Temple's inequality by Wick ordering in two dimensions

(a) A particle in two dimensions has H = −∇² + V with V = x⁴ + x²y²/4 + 2y⁴ + xy/2 + y² (ħ²/2m = 1). E₀ is its lowest energy. Enclose E₀ from the mean and variance of H in a Gaussian.
(b) As in (a), with V = x⁴ + x²y²/4 + 2y⁴ + x² + xy/2 + y².
(c) As in (a), with V = x⁴ + x²y²/4 + 2y⁴ + 4x² + xy/2 + y².

Bounds are rounded outwards (lower ones down, upper ones up), and energy variances are rounded up. Gaps and percentages come from the rounded numbers as printed.

(a) The ground state is unchanged by every reversal of coordinates that keeps V; let E₁ be the next such level. With V₀ = 9x²/4 + 9y²/4,
  V − V₀ = (x² − 3y²/8 − 9/8)² + (119/64)(y² − 67/119)² + (xy + 1/4)² − 3651/1904
V₀'s first such excited state is the one that grows as x² times its Gaussian, at 3/2 + 3/2 + 3 + 3 = 9, so E₁ ≥ 9 − 3651/1904 > 7 = ρ. If E₁ ≥ ρ, then (H − E₀)(H − ρ) ≥ 0, so a state of mean energy η < ρ and variance σ² gives Temple's bounds η − σ²/(ρ − η) ≤ E₀ ≤ η.

If a Gaussian φ² gives x the variance α, the Wick powers :x²: = x² − α, :x³: = x³ − 3αx and :x⁴: = x⁴ − 6αx² + 3α² are orthogonal, with ⟨(:xⁿ:)²⟩ = n!αⁿ. Mixed powers are their products. In them, the constant term of Hφ/φ is η and the rest gives σ².

Take φ = e^(−x² − y²), with variances (1/4, 1/4). Then
  Hφ/φ = x⁴ + x²y²/4 + 2y⁴ − 4x² + xy/2 − 3y² + 4
    = :x⁴: + (1/4):x²y²: + 2:y⁴: − (39/16):x²: + (1/2):xy: + (1/16):y²: + 181/64
  σ² = (3/32) + (1/4)²(1/64) + 2²(3/32) + (39/16)²(1/8) + (1/2)²(1/16) + (1/16)²(1/8) ≤ 1.23
with 60% of that from :x²:. So η = 181/64 and E₀ ≥ 181/64 − 1.23/(7 − 181/64) > 2.533.

Take φ = e^(−3x²/4 − y²), with variances (1/3, 1/4). Then
  Hφ/φ = x⁴ + x²y²/4 + 2y⁴ − 9x²/4 + xy/2 − 3y² + 7/2
    = :x⁴: + (1/4):x²y²: + 2:y⁴: − (3/16):x²: + (1/2):xy: + (1/12):y²: + 131/48
  σ² = (8/27) + (1/4)²(1/36) + 2²(3/32) + (3/16)²(2/9) + (1/2)²(1/12) + (1/12)²(1/8) ≤ 0.703
with 53% of that from :y⁴:. So η = 131/48 and E₀ ≥ 131/48 − 0.703/(7 − 131/48) > 2.564.

So 2.564 ≤ E₀ ≤ 2.730, a gap of 6.2% of the zero-point energy (2.69). Numerically (uncertified) E₀ ≈ 2.6875. On the same scale the lower bounds 2.533 and 2.564 miss it by 5.7% and 4.6%, and the upper bounds 2.829 and 2.730 by 5.3% and 1.6%.

(b) With V₀ = 4x² + 4y²,
  V − V₀ = (x² − y²/8 − 3/2)² + (127/64)(y² − 108/127)² + (1/2)(xy + 1/2)² − 3871/1016
V₀'s first such excited state is the one that grows as x² times its Gaussian, at 2 + 2 + 4 + 4 = 12, so E₁ ≥ 12 − 3871/1016 > 81/10 = ρ.

Take φ = e^(−x² − y²), with variances (1/4, 1/4). Then
  Hφ/φ = x⁴ + x²y²/4 + 2y⁴ − 3x² + xy/2 − 3y² + 4
    = :x⁴: + (1/4):x²y²: + 2:y⁴: − (23/16):x²: + (1/2):xy: + (1/16):y²: + 197/64
  σ² = (3/32) + (1/4)²(1/64) + 2²(3/32) + (23/16)²(1/8) + (1/2)²(1/16) + (1/16)²(1/8) ≤ 0.745
with 50% of that from :y⁴:. So η = 197/64 and E₀ ≥ 197/64 − 0.745/(81/10 − 197/64) > 2.929.

Take φ = e^(−7x²/8 − y²), with variances (2/7, 1/4). Then
  Hφ/φ = x⁴ + x²y²/4 + 2y⁴ − 33x²/16 + xy/2 − 3y² + 15/4
    = :x⁴: + (1/4):x²y²: + 2:y⁴: − (2/7):x²: + (1/2):xy: + (1/14):y²: + 1195/392
  σ² = (384/2401) + (1/4)²(1/49) + 2²(3/32) + (2/7)²(8/49) + (1/2)²(1/14) + (1/14)²(1/8) ≤ 0.569
with 66% of that from :y⁴:. So η = 1195/392 and E₀ ≥ 1195/392 − 0.569/(81/10 − 1195/392) > 2.935.

So 2.935 ≤ E₀ ≤ 3.049, a gap of 3.8% of the zero-point energy. Numerically (uncertified) E₀ ≈ 3.0167. On the same scale the lower bounds 2.929 and 2.935 miss it by 2.9% and 2.7%, and the upper bounds 3.079 and 3.049 by 2.1% and 1.1%.

(c) With V₀ = 4x² + 4y²,
  V − V₀ = (x² − 3y²/8)² + (119/64)(y² − 96/119)² + (xy + 1/4)² − 2423/1904
V₀'s first such excited state is the one that grows as x² times its Gaussian, at 2 + 2 + 4 + 4 = 12, so E₁ ≥ 12 − 2423/1904 > 107/10 = ρ.

Take φ = e^(−x² − y²), with variances (1/4, 1/4). Then
  Hφ/φ = x⁴ + x²y²/4 + 2y⁴ + xy/2 − 3y² + 4
    = :x⁴: + (1/4):x²y²: + 2:y⁴: + (25/16):x²: + (1/2):xy: + (1/16):y²: + 245/64
  σ² = (3/32) + (1/4)²(1/64) + 2²(3/32) + (25/16)²(1/8) + (1/2)²(1/16) + (1/16)²(1/8) ≤ 0.792
with 47% of that from :y⁴:. So η = 245/64 and E₀ ≥ 245/64 − 0.792/(107/10 − 245/64) > 3.712.

Take φ = e^(−9x²/8 − y²), with variances (2/9, 1/4). Then
  Hφ/φ = x⁴ + x²y²/4 + 2y⁴ − 17x²/16 + xy/2 − 3y² + 17/4
    = :x⁴: + (1/4):x²y²: + 2:y⁴: + (1/3):x²: + (1/2):xy: + (1/18):y²: + 821/216
  σ² = (128/2187) + (1/4)²(1/81) + 2²(3/32) + (1/3)²(8/81) + (1/2)²(1/18) + (1/18)²(1/8) ≤ 0.46
with 82% of that from :y⁴:. So η = 821/216 and E₀ ≥ 821/216 − 0.46/(107/10 − 821/216) > 3.734.

So 3.734 ≤ E₀ ≤ 3.801, a gap of 1.8% of the zero-point energy. Numerically (uncertified) E₀ ≈ 3.7787. On the same scale the lower bounds 3.712 and 3.734 miss it by 1.8% and 1.2%, and the upper bounds 3.829 and 3.801 by 1.3% and 0.59%.